Four strictly correlated electrons in a dot of 13 squares

In the continuous plane, the density ρ is constant on unit squares, listed with their lowest corners: A (1,0) 0.2, B (2,0) 0.2, C (1,1) 0.2, D (2,1) 0.2, E (3,1) 0.3, F (0,2) 0.2, G (2,2) 0.3, H (3,2) 0.4, J (4,2) 0.5, K (1,3) 0.2, L (2,3) 0.3, M (3,3) 0.4, P (4,3) 0.6. Pairs at distance d repel with w = 1/d. V is the least mean repulsion of any plan, a joint distribution of the 4 positions with density ρ.

Bounds on V are rounded outwards (lower ones down, upper ones up). Gaps come from the printed numbers.

With ∫rρ = (12.3, 10) and ∫r²ρ ≈ 72.87, the mean d² of a pair is at most (2/3)(72.87 − 251.29/4) ≈ 6.70, which would need a fixed centre of mass. As w is falling and convex in d², V ≥ 2.318.

A plan on cell centres becomes a continuous one, with the same distances, when all particles slide together across their cells. This one gives V ≤ 2.917:
probability | cells | d² | repulsion, rounded
0.1 | AGJM | 5, 13, 13, 4, 2, 2 | 0.447 + 0.277 + 0.277 + 0.500 + 0.707 + 0.707 = 2.915
0.1 | AGJP | 5, 13, 18, 4, 5, 1 | 0.447 + 0.277 + 0.236 + 0.500 + 0.447 + 1.000 = 2.907
0.1 | BGJM | 4, 8, 10, 4, 2, 2 | 0.500 + 0.354 + 0.316 + 0.500 + 0.707 + 0.707 = 3.084
0.1 | BHLP | 5, 9, 13, 2, 2, 4 | 0.447 + 0.333 + 0.277 + 0.707 + 0.707 + 0.500 = 2.971
0.1 | CELP | 4, 5, 13, 5, 5, 4 | 0.500 + 0.447 + 0.277 + 0.447 + 0.447 + 0.500 = 2.618
0.1 | CHLP | 5, 5, 13, 2, 2, 4 | 0.447 + 0.447 + 0.277 + 0.707 + 0.707 + 0.500 = 3.085
0.2 | DHKP | 2, 5, 8, 5, 2, 9 | 0.707 + 0.447 + 0.354 + 0.447 + 0.707 + 0.333 = 2.995
0.2 | EFJM | 10, 2, 4, 16, 10, 2 | 0.316 + 0.707 + 0.500 + 0.250 + 0.316 + 0.707 = 2.796

For a lower bound, take any plan and round each coordinate up or down at random, independently and without bias, to a mesh of spacing h. That adds a variance of h²/6 on average, so if w″ ≤ κ the repulsion rises by at most κh²/6 for each pair and axis, or 2κh² in all. Lowering 1/d to (3c² − d²)/(2c³) for d < c makes κ = 2/c³. Whatever the plan, each cell's weight goes equally to its corners, giving node occupations m. So for any potential u on the nodes, the rounded plan costs at least the mesh bound, Σmu + min(repulsion − Σu), minimized over all their configurations. For h = 1 and c = 2.3, with an optimal u rounded:
y = 0, x = 1, 2, 3: m = 0.05, 0.1, 0.05; u = 0.016, 0.129, 0.179
y = 1, x = 1, 2, 3, 4: m = 0.1, 0.2, 0.175, 0.075; u = 0.185, 0.412, 0.516, 0.459
y = 2, x = 0, 1, 2, 3, 4, 5: m = 0.05, 0.1, 0.175, 0.3, 0.3, 0.125; u = 0.024, 0.295, 0.602, 0.782, 0.715, 0.438
y = 3, x = 0, 1, 2, 3, 4, 5: m = 0.05, 0.1, 0.2, 0.35, 0.475, 0.275; u = 0, 0.274, 0.611, 0.798, 0.757, 0.509
y = 4, x = 1, 2, 3, 4, 5: m = 0.05, 0.125, 0.175, 0.25, 0.15; u = 0.12, 0.398, 0.577, 0.568, 0.36
Rounded down, Σmu is 2.1693 and the minimum is 0.2614, with particles at (1, 0), (3, 3), (3, 3) and (5, 3).

Finer meshes, with upper bounds from sliding plans across cells of side h (the best of which stands for V in gap/V), give
h | nodes | c | mesh bound | 2κh², rounded up | V ≥ | V ≤ | gap/V | time
1 | 24 | 2.3 | 2.430 | 0.329 | 2.101 | 2.917 | 30% | 0.05 s
1/2 | 74 | 1.9 | 2.614 | 0.146 | 2.468 | 2.771 | 11% | 1 s
1/3 | 150 | 1.8 | 2.653 | 0.077 | 2.576 | 2.746 | 6.2% | 15 s

Averages over the finest plan (uncertified):
one electron in | the others' centre | nearest neighbour
A, around (1.5, 0.5) | (3.5, 2.9) | 2.5
B, around (2.5, 0.5) | (3.3, 3.1) | 2.2
C, around (1.5, 1.5) | (3.7, 2.9) | 2.1
D, around (2.5, 1.5) | (3.3, 3.1) | 1.9
E, around (3.5, 1.5) | (2.8, 2.8) | 1.7
F, around (0.5, 2.5) | (3.7, 2.6) | 2.6
G, around (2.5, 2.5) | (3.3, 2.3) | 1.7
H, around (3.5, 2.5) | (3.0, 2.6) | 1.5
J, around (4.5, 2.5) | (2.6, 2.5) | 1.5
K, around (1.5, 3.5) | (3.6, 2.3) | 2.1
L, around (2.5, 3.5) | (3.3, 2.2) | 1.7
M, around (3.5, 3.5) | (2.9, 2.2) | 1.5
P, around (4.5, 3.5) | (2.7, 2.2) | 1.6